How much charge puts NaF¹⁹⁺'s 1sσ level at −1250/9?

An electron in ℝ³ has H = −½Δ − λ(11/r_A + 9/r_B) in atomic units, with A and B fixed 0.06 apart. 1sσ is the lowest level with axial angular momentum 0. We enclose the coupling λ at which its energy is −1250/9.

Bounds are rounded outwards (lower ones down, upper ones up), and the denominator ⟨P·WP⟩ is rounded down. Gaps come from the printed bounds.

Put ξ = (r_A+r_B)/0.06, η = (r_B−r_A)/0.06 and ψ = e^(−0.5ξ)P(ξ,η). Times 2r_Ar_B, the equation becomes LP = λWP, with W = 1.2ξ + 0.12η ≥ 1.08 and
LP = −(ξ²−1)(P_ξξ − P_ξ) − 2ξ(P_ξ − 0.5P) − (1−η²)(P_ηη − 0.25P) + 2ηP_η.
L is symmetric for the weight e^(−ξ), under which ξ and η are independent, with ⟨ξ⟩ = 2, ⟨ξ²⟩ = 5, ⟨ξ³⟩ = 16, ⟨ξ⁴⟩ = 65, ⟨η²⟩ = 1/3, ⟨η⁴⟩ = 1/5, ⟨η⁶⟩ = 1/7 and ⟨η⁸⟩ = 1/9.

λ is the lowest eigenvalue of this problem, and Temple's bound needs a floor ρ under the second. The values of 1/λ are the eigenvalues of the attraction relative to −½Δ + 1250/9. For one charge Z they are (3/50)Z times 1 (once), 1/2, 1/3, …, from hydrogen's levels at m = 0. By Weyl's inequality, the sum's second is at most A's second plus B's first. So 1/λ₂ ≤ (33/50)(1/2) + (27/50)(1), and ρ = 100/87 will do. Adding the two top ones already gives λ ≥ 5/6.

L acts as
L(1) = 0.25 + ξ − 0.25η²,
L(η²) = −2 + 6.25η² + ξη² − 0.25η⁴,
L(ξ) = −1 − 1.75ξ + 2ξ² − 0.25ξη²,
L(η) = 2.25η + ξη − 0.25η³,
so P = 45 + ξ + 3η + 2η² has LP = 6.25 + 43.25ξ + 6.75η + 2ξ² + 3ξη + 1.25η² + 1.75ξη² − 0.75η³ − 0.5η⁴ and WP = 54ξ + 5.4η + 1.2ξ² + 3.72ξη + 0.36η² + 2.4ξη² + 0.24η³.
Then ⟨P·LP⟩/⟨P·WP⟩ ≈ 5037.357/5591.888, the mean, is between 0.90083 and 0.90084, so λ ≤ 0.90084. The residual f = LP − 0.9WP is
6.25 − 5.35ξ + 1.89η + 0.92ξ² − 0.348ξη + 0.926η² − 0.41ξη² − 0.966η³ − 0.5η⁴.
Averaged over η, f² is about 42.332 − 71.213ξ + 42.043ξ² − 10.095ξ³ + 0.84640ξ⁴, and its exact coefficients give ⟨f²⟩ ≤ 3.61. The variance is at most ⟨f²/W⟩/⟨P·WP⟩, and W ≥ 1.08 puts that under 3.61/(1.08×5591.888) ≤ 0.000598. Temple's bound, mean − variance/(ρ − mean), is λ ≥ 0.90083 − 0.000598/(100/87 − 0.90084) ≥ 0.8984.

Goerisch's device recovers what W ≥ 1.08 wastes: for any polynomial w, ⟨f²/W⟩ ≤ 2⟨fw⟩ − ⟨Ww²⟩ + ⟨(f−Ww)²⟩/1.08. From 3.35 at w = 0, the best w of degrees (0,1) in ξ and η gives 3.33 (λ ≥ 0.89843), (1,2) gives 1.94 (λ ≥ 0.89943), (1,4) gives 1.93 (λ ≥ 0.89944), (2,6) gives 1.30 (λ ≥ 0.89989) and (4,8) gives 1.03 (λ ≥ 0.90008).

At w = 0, dropping any term but the 45 from 45 + ξ + 3η + 2η² leaves [0.889, 0.902] without 2η², [0.891, 0.902] without ξ and [0.8932, 0.9017] without 3η.

Lehmann's method maximizes Temple's bound over all P of given degrees in ξ and η, still with ρ = 100/87. The small w has the same degrees as P, and the large w, which the gap refers to, one more in ξ and two more in η. Each row raises whichever degree turns out to help more.
degrees | λ ≥ (small w) | λ ≥ (large w) | λ ≤ | gap/λ | time
(0,0) | 0.880 | 0.889 | 0.903 | 1.6% | 2 ms
(1,0) | 0.8865 | 0.8936 | 0.9021 | 0.94% | 3 ms
(1,1) | 0.8912 | 0.8956 | 0.9013 | 0.63% | 6 ms
(1,2) | 0.89955 | 0.89997 | 0.90083 | 0.095% | 10 ms
(2,2) | 0.90043 | 0.90054 | 0.90077 | 0.026% | 20 ms
(3,2) | 0.900649 | 0.900683 | 0.900756 | 0.0081% | 40 ms
(4,2) | 0.900709 | 0.900724 | 0.900754 | 0.0033% | 60 ms
(5,2) | 0.900728 | 0.900738 | 0.900753 | 0.0017% | 80 ms
(5,3) | 0.9007404 | 0.9007441 | 0.9007527 | 0.00095% | 0.1 s

By scaling, charges 11 and 9 at the distance 0.06λ have the energy (−1250/9)/λ². By the virial theorem, distance times energy falls as they part, so NaF¹⁹⁺ at 0.06 has 1sσ below (−1250/9)/0.900753 ≤ −154.1.